Temple and Schur bounds for Ni₄ as a cubane

All 4 sites are Ni²⁺ (s = 1). H = Σ J Sᵢ·Sⱼ over 6 bonds (model values, cm⁻¹):
J = 12 on 3–4
J = 11 on 1–3
J = 10 on 1–2, 1–4, 2–3, 2–4
Bound E(S), the lowest energy of total spin S, and find the ground state's spin.

Bounds are rounded outwards (lower ones down, upper ones up), and the squared elements w and the terms of Schur's sum are rounded up. Errors and differences come from the printed numbers.

With S(…) summing spins, H is H₀ = 10 S₁·S₄ + 11 S(1,4)·S₃ + 10 S(1,3,4)·S₂ plus V = S₃·S₄. If S(1,4) and S(1,3,4) have spins a and b, H₀ has Kambe's levels ε = −0.5 a(a+1) + 0.5 b(b+1) + 5 S(S+1) − 41. Also S₃·S₄ ≥ −1×(1 + 1) = −2.

By Weyl, a sector's nth level is at least its nth ε − 2; ρ is this bound for n = 2. Its first Kambe state has ⟨H⟩ = η ≥ E, where each bond of V adds J × projection factors × the dot product of the groups it joins. V's squared elements w to other states follow from 6j symbols, and only nonzero ones are listed. Temple gives E ≥ η − Σw/(ρ − η) if η < ρ. The Schur complement gives E ≥ L if L < ρ and Σ w/(ε − 2 − L) ≤ η − L.

S = 0, 3 multiplets: (a, b) = (2, 1) at ε = −43, (1, 1) at −41, (0, 1) at −40.
  η = −43 + 1×(1/2)×(−3) = −44.5, and ρ = −43.
  To (1, 1) at −41: w < 0.4167
  Temple: E ≥ −44.5 − 0.4167/1.5 ≥ −44.778.
  Schur: L = −44.74 works, as 0.4167/1.74 ≤ 0.2395 ≤ 0.24.

S = 1, 6 multiplets: (a, b) = (2, 1) at ε = −33, (1, 0) at −32, (1, 1) at −31, (2, 2) at −31, …
  η = −33 + 1×(1/2)×(−3) = −34.5, and ρ = −34.
  To (1, 1) at −31: w < 0.4167
  Temple: E ≥ −34.5 − 0.4167/0.5 ≥ −35.334, worse than Weyl's −35.
  Schur: L = −34.74 works, as 0.4167/1.74 ≤ 0.2395 ≤ 0.24.

Diagonalization certifies −44.6458 ≤ E(0) ≤ −44.6457. Errors from that upper end, relative to η − E ≈ −44.5 + 44.6457 = 0.1457, with Schur and Ritz keeping the lowest Kambe states exactly:
  Weyl: ≥ −45 (243%)
  Temple: ≥ −44.778 (91%)
  1 state: ≥ −44.74 (65%), ≤ −44.5 (100%)
  2 states: ≥ −44.657 (7.8%), ≤ −44.632 (9.4%)
Second-order perturbation theory, −44.5 − 0.4167/2 ≈ −44.708, is too low by 43% of η − E.

For other spins Weyl gives E(2) ≥ −15 from (2, 1), E(3) ≥ 17 from (2, 2), E(4) ≥ 60 from (2, 3). So S = 0 is lowest, by between −34.74 + 44.6457 = 9.9057 and −34.5 + 44.6458 = 10.1458 cm⁻¹.